Weighted cluster bounds for the t–J–V model on a chain with triangles and three sites per cell at n = 5/6

Spin-½ electrons move on an infinite one-dimensional lattice with sites A, B and C in each cell, and the operators c are projected so that no site is doubly occupied. Each cell's bonds, with the far end's cell offset in brackets, are of three types:
  α: A–B, B–A(1)
  β: A–C
  γ: B–B(1)
Coordination numbers are 3 for A, 4 for B, and 1 for C.

  H = Σ_bonds [−t T_ij + V n_i n_j + J(S_i·S_j − (1/4) n_i n_j)],

with T_ij = Σ_σ (c†_iσ c_jσ + h.c.), n_i = n_i↑ + n_i↓ and S_i the spin at i. Here t = −1, V = 2 and J = 0.2. There are n = 5/6 electrons per site, or 5/2 per cell, and e is the ground-state energy per site. How well do clusters of 2 to 10 sites bound e from below?

Bounds are rounded outwards (lower ones down, upper ones up), and levels are rounded down unless marked “about”. Unless stated otherwise, gaps and percentages come from the printed numbers.

Single bonds. Sharing each site's terms equally among its bonds writes H − μ Σ n_i, with μ = 10, as a sum of two-site operators h.
  α, 2 per cell (1 = A, 2 = B): h = T_12 + 0.2 S_1·S_2 + 1.95 n_1 n_2 − (10/3) n_1 − 2.5 n_2. With N = 0 to 2 electrons the lowest levels are 0, −4 and −121/30.
  β, 1 per cell (1 = A, 2 = C): h = T_12 + 0.2 S_1·S_2 + 1.95 n_1 n_2 − (10/3) n_1 − 10 n_2. The levels are 0, −20/3 − (1/3)√109 ≥ −10.1468 and −173/15.
  γ, 1 per cell (1 = B, 2 = B): h = T_12 + 0.2 S_1·S_2 + 1.95 n_1 n_2 − 2.5(n_1 + n_2). The levels are 0, −3.5 and −3.2.
A cell has ⟨Σ n_i⟩ = 2.5, so e ≥ [2 × (−4.0334) − 11.5334 − 3.5 + 10 × 2.5]/3 ≥ 0.6332.

Upper bounds come from trial states. Uncorrelated sites, filled at random, have energy 65/36. A Fermi sea with one fixed spin direction on each site in a doubled cell (a net spin of 0.08 per site, densities that differ by up to 0.26 on equivalent sites) gives e ≤ 1.0301. Matrix-product states of bond dimension 16, 40 and 100 give e ≤ 0.9831, 0.9814 and 0.9810. A gap is the distance from a lower bound to 0.9810, relative to the energy 65/36 − 0.9810 ≈ 0.8246 gained over the uncorrelated sites.

Anderson's clusters. Averaging a ground state over the lattice's symmetries keeps its energy and gives equivalent terms equal means. So if a cluster operator h has the same total coefficient, for each type of term, as one cell of H − μ Σ n_i, then 3e − 2.5μ = ⟨h⟩, which is at least the lowest level λ of h over all sectors of particle number and Sᶻ. Each bound has its own best μ, and a cluster's means refer to a mixture of the lowest states of h with the right density. Several clusters (I, II, …) may share h, and then their λ add. In equal sharing, each of them counts once for every symmetric copy that it has per cell. The table gives the lower bound on e when each total is shared equally, and when the shares are optimized. Sites are named by position, so B1 is site B of cell 1.
row | sites | shape | bonds | largest sector | equal weights | optimized | gap | seconds
(a) | B0 A1 B1; A0 B0 C0 | triangle; path | 2α 1γ; 1α 1β | 6 | 0.6027 | 0.7907 | 23% | 0.1
(b) | B0 A1 B1 C1 | triangle, one dangling site | 2α 1β 1γ | 12 | 0.7978 | 0.7978 | 22% | <0.1
(c) | A0 B0 A1 B1 C1 | triangle, two dangling sites | 3α 1β 1γ | 30 | 0.6234 | 0.8015 | 22% | 0.2
(d) | B0 A1 B1 C1 A2 B2 | two triangles, one dangling site | 4α 1β 2γ | 90 | 0.7224 | 0.9308 | 6.1% | 0.3
(e) | B0 A1 B1 C1 A2 B2 C2 | two triangles, two dangling sites | 4α 2β 2γ | 210 | 0.7875 | 0.9320 | 5.9% | 0.2
(f) | B0 A1 B1 A2 B2 C2 A3 B3 | three triangles, one dangling site | 6α 1β 3γ | 560 | 0.7827 | 0.9438 | 4.5% | 1
(g) | A0 B0 A1 B1 C1 A2 B2 C2 | two triangles, three dangling sites | 5α 2β 2γ | 560 | 0.7874 | 0.9378 | 5.2% | 1
(h) | B0 A1 B1 C1 A2 B2 C2 A3 B3 | three triangles, two dangling sites | 6α 2β 3γ | 1680 | 0.7943 | 0.9455 | 4.3% | 8
(i) | B0 A1 B1 A2 B2 C2 A3 B3 A4 B4 | four triangles, one dangling site | 8α 1β 4γ | 4200 | 0.6448 | 0.9592 | 2.6% | 39
(j) | B0 A1 B1 C1 A2 B2 C2 A3 B3 C3 | three triangles, three dangling sites | 6α 3β 3γ | 4200 | 0.8030 | 0.9463 | 4.2% | 11
With equal weights (c), (d), (e), (f), (g), (h) and (i) each lose to some smaller cluster. Optimized, (d) with 6 sites beats every equal-weight row.

Number the sites as listed, from 1. Row (a) has bonds α 12 23, γ 13 in I and α 12, β 13 in II. Its optimized weights, at μ = 10.14, round to
  h on I = 1.2(T_12 + T_23)/2 + T_13 + 0.5(S_1·S_2 + S_2·S_3)/2 + 0.2 S_1·S_3 + 0.67(n_1 n_2 + n_2 n_3)/2 + 1.95 n_1 n_3 − 3.17 n_2 − 6.56(n_1 + n_3)/2.
  h on II = 0.8 T_12 + T_13 − 0.1 S_1·S_2 + 0.2 S_1·S_3 + 3.23 n_1 n_2 + 1.95 n_1 n_3 − 6.97 n_1 − 3.58 n_2 − 10.14 n_3.
With 0, 1, 2, … electrons the lowest levels are about 0.00, −4.28, −7.314, −7.310 on I; 0.00, −10.44, −15.661, −15.667 on II. The proved minima give e ≥ [−7.3140 − 15.6673 + 10.14 × 2.5]/3 ≥ 0.7895. A separate certificate, not shown, has less rounded coefficients, and its own minima over all particle numbers give 0.7907.

Row (c) has bonds α 12 23 34, β 35, γ 24. Its optimized weights, at μ = 10.17, round to
  h = 0.18 T_12 + 0.91 T_23 + 0.91 T_34 + T_35 + T_24 − 0.04 S_1·S_2 + 0.18 S_2·S_3 + 0.26 S_3·S_4 + 0.2 S_3·S_5 + 0.2 S_2·S_4 + 3.26 n_1 n_2 − 0.23 n_2 n_3 + 0.87 n_3 n_4 + 1.95 n_3 n_5 + 1.95 n_2 n_4 − 3.55 n_1 − 6.62 n_3 − 6.19 n_2 − 3.98 n_4 − 10.17 n_5.
The levels are about 0.00, −10.45, −17.18, −22.01, −23.020, −23.019. The proved minimum gives e ≥ [−23.0204 + 10.17 × 2.5]/3 ≥ 0.8015.

Row (e) has bonds α 12 23 35 56, β 24 57, γ 13 36. In its certificate, at μ = 6.98, h is the sum over rows of the coefficient times the average of the operators.
operators | equal share | mean at equal shares (uncertified) | optimized coefficient, rounded
T_ij on α bonds, total 2:
  T_12, T_56 | 1/2 | −0.26 | 0.69
  T_23, T_35 | 1/2 | −0.42 | 1.31
S_i·S_j on α bonds, total 0.4:
  S_1·S_2, S_5·S_6 | 1/2 | −0.02 | 0.25
  S_2·S_3, S_3·S_5 | 1/2 | 0.02 | 0.15
n_i n_j on α bonds, total 3.9:
  n_1 n_2, n_5 n_6 | 1/2 | 0.71 | 0.46
  n_2 n_3, n_3 n_5 | 1/2 | 0.16 | 3.44
n_i on B, total −6.98:
  n_1, n_6 | 2/3 | 0.87 | −1.83
  n_3 | 1/3 | 0.25 | −5.15
The terms that leave no choice add (T_24 + T_57)/2 + (T_13 + T_36)/2 + 0.2(S_2·S_4 + S_5·S_7)/2 + 1.95(n_2 n_4 + n_5 n_7)/2 + 0.2(S_1·S_3 + S_3·S_6)/2 + 1.95(n_1 n_3 + n_3 n_6)/2 − 6.98(n_2 + n_5)/2 − 6.98(n_4 + n_7)/2.
The levels are about 0.00, −5.64, −9.27, −12.77, −13.83, −14.651, −14.656, −13.42. The proved minimum gives e ≥ [−14.6562 + 6.98 × 2.5]/3 ≥ 0.9312. A separate certificate with less rounded coefficients gives 0.9320. Equal weights let ⟨n_1⟩ exceed ⟨n_3⟩ by 0.62, and the optimum brings both to about 0.61.

Reweighting (e) gains 0.1445, or 75% of its gap at equal weights. By the unrounded bounds of separate runs, reweighting only n_i gives 95% of that gain, only n_i n_j gives 92%, only T_ij gives 10% and only S_i·S_j gives under 1%. Reweighting all but n_i gives 98%, all but n_i n_j gives 99%, all but T_ij gives 99% and all but S_i·S_j gives over 99%.

The gap 0.0490 of (e) splits among the terms of H by the difference of their uncertified means:
term | coefficient per site | mean in the bound | in the best trial state | part of the gap
T_ij on α bonds | 2/3 | −0.3614 | −0.3397 | 0.0145
T_ij on β bonds | 1/3 | −0.0311 | −0.0305 | 0.0002
T_ij on γ bonds | 1/3 | −0.5570 | −0.4875 | 0.0232
S_i·S_j on α bonds | 2/15 | 0.0456 | 0.0330 | −0.0017
n_i n_j on α bonds | 1.3 | 0.5057 | 0.5073 | 0.0021
S_i·S_j on β bonds | 1/15 | −0.6334 | −0.6363 | −0.0002
n_i n_j on β bonds | 0.65 | 0.8899 | 0.8939 | 0.0026
S_i·S_j on γ bonds | 1/15 | −0.0686 | −0.0368 | 0.0021
n_i n_j on γ bonds | 0.65 | 0.2675 | 0.2770 | 0.0062

Result: 0.9592 ≤ e ≤ 0.9810, a gap of 2.6%. The lower bound comes from row (i), by a separate certificate that is not shown. The best mean-field energy found, 1.0301, is too high by 0.0491 to 0.0709.